Four bosons in a double well, in one dimension

Four bosons (ħ = m = 1) move in the continuum on the whole line, in the potential v(x) = −5 exp(−(x + 1.25)²/0.5625) − 5 exp(−(x − 1.25)²/0.5625). They have the softened dipolar repulsion w(r) = 2/(r² + 1)^(3/2). E is the lowest level, and E′ the second level.

Bounds, including those on v, orbital energies and Onsager's cost, are rounded outwards (lower ones down, upper ones up). Gaps and the percentage recovered come from the printed numbers.

Cutting the line at ±11 with Neumann conditions can only lower E, and v ≥ −0.001 outside. With one, two, three or four particles out there, their repulsion dropped and the rest bounded as below, the energy is at least −8.114 − 0.001 = −8.115, −6.337 − 2 × 0.001 = −6.339, −3.277 − 3 × 0.001 = −3.280 or −4 × 0.001 = −0.004. So a lower bound for |x| < 11 holds on the whole line, up to −8.115.

Inside the cuts, orbitals 1 to 4 have energies of at least −3.277, −3.188, −0.763, −0.249. Dropping w gives E ≥ −4 × 3.277 = −13.108.

Onsager: w is positive definite, so the four particles with countercharges 1.6 and 1.6 at −1.25 and 1.25 have energy ≥ 0, self-terms included. In place of their repulsion, v gains 1.6w(|x + 1.25|) + 1.6w(|x − 1.25|), at a cost of ½(4 + 1.6² + 1.6²)w(0) + 2.56w(2.5) ≤ 9.383. The new levels inside the cuts give E ≥ −4 × 0.537 − 9.383 = −11.531, recovering 44% of w's effect (about 3.56).

A preliminary trial state gives E ≤ −9.51. Bazley's inequality w ≥ P[P(w + c)⁻¹P]⁻¹P − c holds for any projection P and shift c > 0. If P keeps the orbital products with energy under the cutoff −9.51 + 6c, all others stay at or above −9.51, and a finite matrix gives the bound. Projected singly, the pairs in the orbitals (1,1,1,1), even or odd under exchange, would trade means for harmonic means:
pair | number | ⟨w⟩ | 1/⟨1/(w + 0.15)⟩ − 0.15
(1,1) even | 6 | 0.801 | 0.300
First order is about −13.108 + 6 × 0.801 ≈ −8.302. The cutoff −8.61 keeps 47 states and gives −9.879. The best trial state's main configurations in the first eight orbitals have these uncertified weights.
orbitals | energy | in that matrix's lowest state | in the best trial state
(1,1,1,1) | −4 × 3.277 = −13.108 | 0.4807 | 0.4876
(2,2,2,2) | −4 × 3.188 = −12.752 | 0.2646 | 0.2467
(1,1,2,2) | −2 × 3.277 − 2 × 3.188 = −12.930 | 0.2411 | 0.2373
(1,1,1,3) | −3 × 3.277 − 0.763 = −10.594 | 0.0083 | 0.0079
(2,2,2,4) | −3 × 3.188 − 0.249 = −9.813 | 0.0012 | 0.0031
(1,1,2,4) | −2 × 3.277 − 3.188 − 0.249 = −9.991 | 0.0005 | 0.0019
(1,2,3,4) | −3.277 − 3.188 − 0.763 − 0.249 = −7.477 | left out | 0.0017
all others | – | 0.0036 | 0.0138

Rayleigh–Ritz with walls at ±11 gives upper bounds, and gaps are relative to w's effect, 3.56.
c | cutoff | Neumann states | lower | upper | gap | time
0.15 | −8.61 | 47 | −9.88 | −9.49 | 11% | 70 ms
0.5 | −6.51 | 118 | −9.65 | −9.53 | 3.4% | 0.11 s
1 | −3.51 | 555 | −9.579 | −9.545 | 0.96% | 0.36 s
So −9.579 ≤ E ≤ −9.545. The trial state has ⟨Σw⟩ ≈ 3.32 and largest natural occupations 2.495, 1.491, 0.008, 0.005, with 2.00 and 2.00 particles nearest to x = −1.25 and 1.25.

The same method encloses the other states.
state | bound without w (inside the cuts) | main orbitals and weight | lower | upper | minus E
second level | −13.019 | (1,1,1,2), 47% | −8.380 | −8.352 | [1.165, 1.227]
third level | −12.930 | (2,2,2,2), 56% | −8.336 | −8.305 | [1.209, 1.274]

Other repulsions give:
w | E | E′ − E
0.2/(r² + 1)^(3/2) | [−12.68703, −12.68648] | [0.21901, 0.22033]
0.5/(r² + 1)^(3/2) | [−12.1272, −12.1246] | [0.3742, 0.3867]
1/(r² + 1)^(3/2) | [−11.259, −11.239] | [0.647, 0.690]
3/(r² + 1)^(3/2) | [−7.988, −7.922] | [0.572, 0.828]